The anatomy of a DQG certificate for HPSiPH, (8e, 6o)

The model geometry is C2, with these bond lengths in Å: each Si–P 2.06; P1–H1, P2–H2 1.40. Angles: P1–Si–P2 180°, H1–P1–Si 91°. Dihedral: H1–P1–P2–H2 −92°. H is the Coulomb Hamiltonian of 8 electrons in the 6 natural orbitals of a ¹A CASSCF/cc-pVDZ solution, with 19 inner orbitals (10 a, 9 b) kept full. This finite model is defined by its integrals in double precision, and its lower bounds say nothing about the continuum.

Orbitals (C2 labels; main atomic weights):
1 (b): mixed; P 3p 63%, P 3s 22%
2 (a): nonbonding; P 3p 55%, P 3s 25%
3 (b): π(Si–P); P 3p 67%, Si 3p 31%
4 (a): π(Si–P); P 3p 61%, Si 3p 31%
5 (a): π*(Si–P); Si 3p 46%, P 3p 41%
6 (b): π*(Si–P); Si 3p 58%, P 3p 36%

The determinant Φ with occupations |222200⟩ lies at −971.5066 hartree. E is H's lowest singlet eigenvalue, in millihartree (mEh) from there, and −E will be called the correlation energy. Which spin and symmetry blocks of the D, Q and G conditions carry the lower bound, and which squares hold its slack?

Energy bounds are rounded outwards (lower ones down, upper ones up). The gaps and percentages that follow come from the printed numbers, except the channels' shares in Φ and Ψ, which are rounded to add up to 100%.

⟨H⟩ is linear in the one- and two-electron density matrices (the moments), so its minimum under conditions that every state obeys is a lower bound, here certified in interval arithmetic. The minimizing moments are called the optimum. With annihilators a, occupations n = a†a and their total N, ⟨B†B⟩ ≥ 0 for any linear combination B of monomials aa (D), a†a† (Q) or a†a (G). For aaa (T1) or a†aa (T2), the three-electron terms cancel in ⟨B†B + BB†⟩ ≥ 0. T2′ is ⟨B†B + CC†⟩ ≥ 0, where C is of type a†aa and B adds single annihilators to it. The moments are spin-invariant, and obey the sum rules ⟨X(N − 8)⟩ = ⟨XS_z⟩ = 0 for X = 1 or a†a. So the 8 electrons form 10 singlet and 18 triplet pairs, and the 4 holes 3 and 3. The singlet operators are P(p,q) = (a_p↑a_q↓ + a_q↑a_p↓)/√2, P(p,p) = a_p↑a_p↓ and C(p,q) = (a†_p↑a_q↑ + a†_p↓a_q↓)/√2, and the triplets are represented by R(p,q) = a_p↑a_q↑ and M(p,q) = a†_p↑a_q↓. Each condition thus splits into a singlet and a triplet channel, which are matrices with a row for each operator.

Full CI (57 ¹A functions) gives a state Ψ with the leading weights |222200⟩ 0.928, |221111⟩ 0.026, |222020⟩ 0.012, |220202⟩ 0.0092, |220220⟩ 0.0060, |222002⟩ 0.0042 and occupations 1.992, 1.990, 1.936, 1.935, 0.077, 0.070. Ψ proves E ≤ −40.8232 and is numerically exact, so a lower bound's gap to that is its own slack. DQG gives E ≥ −43.13 in 0.05 s, a gap of 2.3068 mEh, or 5.7% of the correlation energy.

The multipliers found write H − L = Σ w B†B, with L the bound and w ≥ 0 in mEh, up to the sum rules and the spin average. So in Φ the squares add up to −L = 43.13 mEh. These are the largest, with the leading terms of each normalized B (all such details are uncertified).
block | terms of B that annihilate Φ | its other terms | w | ⟨B†B⟩ in Φ | product
G singlet A | 0.70 C(4,5) + 0.58 C(3,6) − 0.26 C(1,6) + … | 0.15 C(5,4) + 0.13 C(6,3) − 0.05 C(1,1) + 0.05 C(4,4) − 0.05 C(6,1) + … | 322 | 0.041 | 13.2
G singlet B | 0.50 C(3,5) + 0.45 C(4,6) − 0.33 C(2,6) + … | 0.10 C(5,3) + 0.09 C(6,4) − 0.05 C(6,2) + 0.04 C(5,1) | 427 | 0.021 | 8.97
Q singlet A | 0.72 P†(2,2) + 0.56 P†(1,1) + 0.22 P†(3,3) + … | 0.10 P†(5,5) + 0.09 P†(6,6) | 317 | 0.018 | 5.71
Q singlet B | 0.89 P†(3,4) + 0.28 P†(2,6) − 0.26 P†(1,2) + … | 0.15 P†(5,6) | 120 | 0.023 | 2.76
That is 71% of the sum.

In Ψ they add up to the gap, and the bound would be exact if every B annihilated Ψ. These are the largest there.
block | terms of B that annihilate Φ | its other terms | w | ⟨B†B⟩ in Ψ | product
G singlet A | 0.70 C(4,5) + 0.58 C(3,6) − 0.26 C(1,6) + … | 0.15 C(5,4) + 0.13 C(6,3) − 0.05 C(1,1) + 0.05 C(4,4) − 0.05 C(6,1) + … | 322 | 0.00072 | 0.232
G singlet B | 0.50 C(3,5) + 0.45 C(4,6) − 0.33 C(2,6) + … | 0.10 C(5,3) + 0.09 C(6,4) − 0.05 C(6,2) + 0.04 C(5,1) | 427 | 0.00050 | 0.214
G singlet B | 0.55 C(2,3) + 0.44 C(2,6) + 0.38 C(1,4) + … | 0.02 C(6,2) − 0.01 C(5,3) + … | 78.4 | 0.0023 | 0.180
Q singlet A | 0.72 P†(2,2) + 0.56 P†(1,1) + 0.22 P†(3,3) + … | 0.10 P†(5,5) + 0.09 P†(6,6) | 317 | 0.00050 | 0.159
That is 34% of the sum.

Each channel's share of those two sums, over all its squares before rounding, and the bound without it:
channel | rows | in Φ | in Ψ | E ≥ without it | factor on the gap
D singlet | 21 | 3% | 3% | −43.41 | ×1.12
D triplet | 15 | < 1% | < 1% | −43.13 | ×1.00
Q singlet | 21 | 30% | 21% | −51.28 | ×4.53
Q triplet | 15 | 1% | 14% | −45.09 | ×1.85
G singlet | 36 | 55% | 46% | −67.1 | ×11.4
G triplet | 36 | 11% | 16% | −44.05 | ×1.40

Without the G singlet, the optimum violates G, for example on orbitals 3, 4 [π(Si–P)] and 5, 6 [π*(Si–P)]. Take B₁ = a†₅↓a₄↓, B₂ = a†₄↑a₅↑ and B₃ = a†₃↑a₆↑.
rounded mean of | Ψ | optimum
B₁†B₁ = n₄↓(1−n₅↓) = n₄↓ − n₄↓n₅↓ | 0.950 | 0.941
B₂†B₂ = (1−n₄↑)n₅↑ = n₅↑ − n₄↑n₅↑ | 0.021 | 0.037
B₃†B₃ = (1−n₃↑)n₆↑ = n₆↑ − n₃↑n₆↑ | 0.018 | 0.032
B₁†B₂ = a†₄↓a₅↓a†₄↑a₅↑ = a†₄↑a†₄↓a₅↓a₅↑ | −0.108 | −0.162
B₁†B₃ = a†₄↓a₅↓a†₃↑a₆↑ = −a†₃↑a†₄↓a₆↑a₅↓ | −0.079 | −0.159
B₂†B₃ = a†₅↑a₄↑a†₃↑a₆↑ = −a†₃↑a†₅↑a₆↑a₄↑ | 0.017 | 0.002
For B = B₁ + 3B₂ + 3B₃, the last column gives ⟨B†B⟩ = 0.941 + 9×0.037 + 9×0.032 − 6×0.162 − 6×0.159 + 18×0.002 = −0.328, against 0.485 in Ψ.

Without the Q singlet, the optimum violates Q, for example on orbitals 2 [nonbonding], 3 [π(Si–P)] and 6 [π*(Si–P)]. Take B₁ = a†₆↑a†₆↓, B₂ = a†₃↑a†₃↓ and B₃ = a†₂↑a†₂↓.
rounded mean of | Ψ | optimum
B₁†B₁ = (1−n₆↑)(1−n₆↓) = 1 − n₆↑ − n₆↓ + n₆↑n₆↓ | 0.949 | 0.942
B₂†B₂ = (1−n₃↑)(1−n₃↓) = 1 − n₃↑ − n₃↓ + n₃↑n₃↓ | 0.016 | 0.009
B₃†B₃ = (1−n₂↑)(1−n₂↓) = 1 − n₂↑ − n₂↓ + n₂↑n₂↓ | 0.003 | 0.005
B₁†B₂ = a₆↓a₆↑a†₃↑a†₃↓ = a†₃↑a†₃↓a₆↓a₆↑ | −0.096 | −0.118
B₁†B₃ = a₆↓a₆↑a†₂↑a†₂↓ = a†₂↑a†₂↓a₆↓a₆↑ | −0.045 | −0.101
B₂†B₃ = a₃↓a₃↑a†₂↑a†₂↓ = a†₂↑a†₂↓a₃↓a₃↑ | 0.006 | −0.008
For B = B₁ + 3B₂ + 3B₃, the last column gives ⟨B†B⟩ = 0.942 + 9×0.009 + 9×0.005 − 6×0.118 − 6×0.101 − 18×0.008 = −0.390, against 0.382 in Ψ.

Without the Q triplet, the optimum violates Q, for example on orbitals 1 [mixed], 3 [π(Si–P)] and 6 [π*(Si–P)]. Take B₁ = a†₃↑a†₆↑ and B₂ = a†₁↑a†₆↑.
rounded mean of | Ψ | optimum
B₁†B₁ = (1−n₃↑)(1−n₆↑) = 1 − n₃↑ − n₆↑ + n₃↑n₆↑ | 0.0138 | 0.0112
B₂†B₂ = (1−n₁↑)(1−n₆↑) = 1 − n₁↑ − n₆↑ + n₁↑n₆↑ | 0.0015 | 0.0004
B₁†B₂ = −(1 − n₆↑)a†₁↑a₃↑ | 0.0035 | 0.0059
In the last column the cross term's size exceeds the Cauchy–Schwarz limit √(0.0112×0.0004) = 0.0021. For B = B₁ − 2B₂, ⟨B†B⟩ = 0.0112 + 4×0.0004 − 4×0.0059 = −0.0108, against 0.0058 in Ψ.

Without the G triplet, the optimum violates G, for example on orbitals 3, 4 [π(Si–P)] and 5, 6 [π*(Si–P)]. Take B₁ = a†₆↑a₃↓, B₂ = a†₅↑a₄↓ and B₃ = a†₄↑a₅↓.
rounded mean of | Ψ | optimum
B₁†B₁ = n₃↓(1−n₆↑) = n₃↓ − n₃↓n₆↑ | 0.952 | 0.955
B₂†B₂ = n₄↓(1−n₅↑) = n₄↓ − n₄↓n₅↑ | 0.950 | 0.954
B₃†B₃ = (1−n₄↑)n₅↓ = n₅↓ − n₄↑n₅↓ | 0.021 | 0.029
B₁†B₂ = a†₃↓a₆↑a†₅↑a₄↓ = −a†₃↓a†₅↑a₆↑a₄↓ | 0.016 | 0.013
B₁†B₃ = a†₃↓a₆↑a†₄↑a₅↓ = −a†₃↓a†₄↑a₆↑a₅↓ | 0.083 | 0.101
B₂†B₃ = a†₄↓a₅↑a†₄↑a₅↓ = −a†₄↑a†₄↓a₅↓a₅↑ | 0.108 | 0.153
For B = B₁ + B₂ − 7B₃, the last column gives ⟨B†B⟩ = 0.955 + 0.954 + 49×0.029 + 2×0.013 − 14×0.101 − 14×0.153 = −0.200, against 0.289 in Ψ.

Dropping a single symmetry block of G gives these lower bounds, and factors on the gap.
symmetry | rows | singlet | triplet
A | 18 | −63.6 (×9.87) | −43.83 (×1.30)
B | 18 | −55.59 (×6.40) | −43.40 (×1.12)

Adding three-index channels to DQG, one at a time:
added | rows | E ≥ | gap closed | seconds
T1 doublet | 70 | −42.301 | 36% | 0.07
T1 quartet | 20 | −43.13 | 0% | 0.05
T2′ doublet | 222 | −40.8774 | 98% | 0.3
T2′ quartet | 90 | −41.340 | 78% | 0.08
all four | 402 | −40.8765 | 98% | 0.4